A wire network of seven cells at flux 1/10 per square

· · 1 · ·
· · 2 3 4
· 5 2 · ·
6 7 2 · ·

Equal digits mark the unit squares of one cell, and thin wires follow the cells' outlines. With f = 1/10 flux quanta per square, bound the lowest eigenvalue λ of (−i d/ds − a)², where a is the vector potential along a wire and junctions are Kirchhoff. In a superconductor, λ sets the Little–Parks shift of Tc.

Bounds are rounded outwards (lower ones down, upper ones up). Percentages come from the printed bounds.

From the picture's lower left corner, the junctions are at A(2, 3), B(3, 3), C(4, 3), D(2, 2), E(3, 2), F(4, 2), G(1, 1), H(2, 1), I(1, 0), J(2, 0). A ring of length P whose flux is δ from an integer costs at least (2πδ/P)². Share out each wire's kinetic energy among rings:

cells enclosed | wires | P | flux | level | share | share×level ≥
1 | AB AB′ | 4 | 1/10 | π²/400 | 1/3 | 0.0082
3 | BC BE CF EF | 4 | 1/10 | π²/400 | 1/6 | 0.0041
4 | CF CF′ | 4 | 1/10 | π²/400 | 1/2 | 0.0123
6 | GI GI′ | 4 | 1/10 | π²/400 | 1/2 | 0.0123
3, 4 | BC BE CF′ EF | 6 | 1/5 | π²/225 | 1/3 | 0.0146
1, 2, 5 | AB′ AD BE DG EJ GH HJ | 12 | 1/2 | π²/144 | 1/3 | 0.0228
2, 3, 4 | AB AD BC CF′ DH EF EJ HJ | 12 | 1/2 | π²/144 | 1/6 | 0.0114
2, 3, 7 | AB AD BC CF DH EF EJ GH GI IJ | 12 | 1/2 | π²/144 | 1/3 | 0.0228
5, 6, 7 | DG DH GI′ HJ IJ | 8 | 3/10 | 9π²/1600 | 1/2 | 0.0277
1, 2, 5, 7 | AB′ AD BE DG EJ GI IJ | 12 | 3/5 | π²/225 | 1/6 | 0.0073

No wire's shares may exceed 1 in all, and each wire collects share×level from every ring through it. The phase θ is for later.

wire | cells beside it | ℓ | θ = 2πf∫x dy | share used | cost per probability
AB | 1, 2 | 1 | 0 | 5/6 | 0.0082 + 0.0114 + 0.0228 = 0.0424
AB′ | 1 | 3 | −π/5 | 5/6 | 0.0082 + 0.0228 + 0.0073 = 0.0383
AD | 2 | 1 | −2π/5 | 1 | 0.0228 + 0.0114 + 0.0228 + 0.0073 = 0.0643
BC | 3 | 1 | 0 | 1 | 0.0041 + 0.0146 + 0.0114 + 0.0228 = 0.0529
BE | 2, 3 | 1 | −3π/5 | 1 | 0.0041 + 0.0146 + 0.0228 + 0.0073 = 0.0488
CF | 3, 4 | 1 | −4π/5 | 1 | 0.0041 + 0.0123 + 0.0228 = 0.0392
CF′ | 4 | 3 | −π | 1 | 0.0123 + 0.0146 + 0.0114 = 0.0383
DG | 5 | 2 | −π/5 | 1 | 0.0228 + 0.0277 + 0.0073 = 0.0578
DH | 2, 5 | 1 | −2π/5 | 1 | 0.0114 + 0.0228 + 0.0277 = 0.0619
EF | 3 | 1 | 0 | 1 | 0.0041 + 0.0146 + 0.0114 + 0.0228 = 0.0529
EJ | 2 | 3 | −6π/5 | 1 | 0.0228 + 0.0114 + 0.0228 + 0.0073 = 0.0643
GH | 5, 7 | 1 | 0 | 2/3 | 0.0228 + 0.0228 = 0.0456
GI | 6, 7 | 1 | −π/5 | 1 | 0.0123 + 0.0228 + 0.0073 = 0.0424
GI′ | 6 | 3 | 0 | 1 | 0.0123 + 0.0277 = 0.0400
HJ | 2, 7 | 1 | −2π/5 | 1 | 0.0228 + 0.0114 + 0.0277 = 0.0619
IJ | 7 | 1 | 0 | 1 | 0.0228 + 0.0277 + 0.0073 = 0.0578

The cheapest wire bounds the whole, so λ ≥ 0.0383, set by AB′ and CF′. From above, London's trial state has constant modulus. If its phase winds (0, 0, 0, 0, 0, 0, 0) times around the cells, its loop currents 2πj obey Kirchhoff's equations, with lengths as resistances and winding − flux as the source:

4j₁ − j₂ = −1/10
−j₁ + 8j₂ − j₃ − j₅ − j₇ = −3/10
−j₂ + 4j₃ − j₄ = −1/10
−j₃ + 4j₄ = −1/10
−j₂ + 4j₅ − j₇ = −1/10
4j₆ − j₇ = −1/10
−j₂ − j₅ − j₆ + 4j₇ = −1/10

Thus j ≈ (−0.04109, −0.06437, −0.05050, −0.03762, −0.05756, −0.04146, −0.06585), and Σj×(right side) ≈ 0.04872. Times 4π², over the total length 25, this gives λ ≤ 0.07694. The windings (0, 1, 0, 0, 0, 0, 0) give the next-lowest value, 0.1063.

Solving on each wire gives an exact count. The levels below k² number Σ⌊kℓ/π⌋ plus the negative pivots of the Hermitian matrix with diagonal Σ cot kℓ and off-diagonals −Σexp(iθ)/sin kℓ.

Here every kℓ is below π, so only the pivots count.

k | pivots, A to J | count
0.269 | 8.21, 8.86, 6.61, 6.49, 6.01, 0.607, 8.90, 3.88, 3.11, 0.0016 | 0
0.2691 | 8.21, 8.85, 6.61, 6.48, 6.00, 0.605, 8.89, 3.87, 3.10, −0.010 | 1

The count gives 0.072361 ≤ λ ≤ 0.072415. The rings reach 53% of that upper bound, and London's exceeds it by 6.2%.

The three methods at this and other fields:

flux f | rings' bound, best shares | λ | London's bound | windings
1/12 | 0.0309 | 0.0519 to 0.0520 | 0.0535 | (0, 0, 0, 0, 0, 0, 0)
1/10 | 0.0400 | 0.072361 to 0.072415 | 0.0770 | (0, 0, 0, 0, 0, 0, 0)
1/6 | 0.0585 | 0.103 to 0.104 | 0.108 | (0, 1, 0, 0, 0, 0, 0)
1/4 | 0.0639 | 0.186 to 0.187 | 0.206 | (0, 1, 0, 0, 0, 0, 0)
1/3 | 0.0438 | 0.271 to 0.272 | 0.364 | (0, 1, 0, 0, 0, 0, 1)
5/12 | 0.0660 | 0.311 to 0.312 | 0.444 | (0, 1, 1, 0, 0, 0, 1)
1/2 | 0.133 | 0.320 to 0.321 | 0.496 | (0, 2, 0, 1, 0, 0, 1)